Proving the ground-state spin of a seven-site cluster with 13 bonds as a site energy varies

The seven sites have one orbital each, and the 13 bonds are 1–2–…–7, 1–7, 2–5, 2–6, 3–7, 4–6, 4–7 and 5–7. The Hamiltonian is H = −t Σ hᵢⱼ + U Σ nᵢ↑nᵢ↓ + V Σ (nᵢ − 1)(nⱼ − 1), where hᵢⱼ = Σσ (c†ᵢσ cⱼσ + h.c.) hops along a bond. Here t = 1, U = 8 and V = 2 on the bonds, so energies are in units of t.

Let H(λ) be this Hamiltonian with the energy of sites 5 and 6 lowered by λ. E(S) is the finite model's lowest energy with five electrons and total spin S. Which spin is lowest at each point of 1.5 ≤ λ ≤ 6?

Lower bounds are rounded down, intervals where the spin is proved are rounded inwards, and those that contain a crossing outwards. Percentages come from the printed intervals.

Values on a grid prove nothing in between, but each E is a minimum of functions linear in λ, and so is concave. It therefore lies above the chord through any two lower bounds, between their points, and below the straight line ⟨H(λ)⟩ of any one trial state, whose slope is that state's occupation of the shifted sites, with a minus sign. The lower bounds below come from verified Cholesky factorizations (the numbers of multiplets are 490 for S = 1/2 and 224 for S = 3/2; 0.8 s in all), and the lines from the lowest state at each point, rounded upwards.

λ | E(1/2) ≥ | line above E(1/2) | E(3/2) ≥ | line above E(3/2) | other spins ≥
1.5 | −8.4866 | −5.8359 − 1.767λ | −8.0955 | −4.9766 − 2.0792λ | −5.9606
2.7 | −10.6875 | −5.594 − 1.8864λ | −10.6576 | −4.7325 − 2.1944λ | −8.2630
2.8 | −10.8765 | −5.5753 − 1.8932λ | −10.8776 | −4.7032 − 2.205λ | −8.4564
3 | −11.2700 | −4.6555 − 2.2048λ | −11.3207 | −4.6399 − 2.2269λ | −8.8439
4 | −13.5482 | −4.1193 − 2.3572λ | −13.6057 | −4.2251 − 2.3451λ | −10.7908
5 | −15.9879 | −3.3902 − 2.5195λ | −16.0131 | −3.6655 − 2.4694λ | −12.7500
5.42 | −17.0589 | −3.0787 − 2.5793λ | −17.0609 | −3.4037 − 2.5197λ | −13.5756
5.5 | −17.2657 | −3.0209 − 2.5899λ | −17.2629 | −3.353 − 2.529λ | −13.7330
6 | −18.5761 | −2.6762 − 2.6499λ | −18.5414 | −3.0342 − 2.5845λ | −14.7177

The lines above E(1/2) from λ = 1.5 and 2.7 meet at λ ≈ 2.02596, at a height of −9.4158. The nearest rival chord, under E(3/2), is at −9.2185 there and clears both ends too, so S = 1/2 on that whole interval. Between λ = 5.5 and 5.42, the chord under E(3/2) minus the line −3.0209 − 2.5899λ above E(1/2) goes from 0.00245 to −0.002742, which gives S = 1/2 from 5.5 down to 5.463. Between λ = 5.42 and 5.5, the chord under E(1/2) minus the line −3.4037 − 2.5197λ above E(3/2) goes from 0.001574 to −0.00365, which gives S = 3/2 from 5.42 up to 5.444. The points were chosen one at a time, each near the middle of a long stretch that was still open. Using every interval's chords and the lines from its two ends, they decide this much:

point added | proved | share of the range left open
1.5 and 6 | S = 1/2 on (1.5, 2.2) and (5.9, 6) | 82%
4 | S = 1/2 on (1.5, 2.39) and (5.82, 6); S = 3/2 on (3.83, 4.33) | 65%
5 | S = 1/2 on (1.5, 2.39) and (5.72, 6); S = 3/2 on (3.83, 5.2) | 44%
3 | S = 1/2 on (1.5, 2.52) and (5.72, 6); S = 3/2 on (2.87, 5.2) | 19%
5.5 | S = 1/2 on (1.5, 2.52) and (5.48, 6); S = 3/2 on (2.87, 5.37) | 10%
2.7 | S = 1/2 on (1.5, 2.79) and (5.48, 6); S = 3/2 on (2.82, 5.37) | 3.1%
5.42 | S = 1/2 on (1.5, 2.791) and (5.463, 6); S = 3/2 on (2.82, 5.444) | 1.1%
2.8 | S = 1/2 on (1.5, 2.795) and (5.463, 6); S = 3/2 on (2.798, 5.444) | 0.49%

The doublet and the quartet cross somewhere in 2.795 ≤ λ ≤ 2.798. At λ = 2.8 their lines' slopes are −1.8932 and −2.205, so raising λ favours the quartet. The quartet and the doublet cross somewhere in 5.444 ≤ λ ≤ 5.463. At λ = 5.42 their lines' slopes are −2.5197 and −2.5793, so raising λ favours the doublet.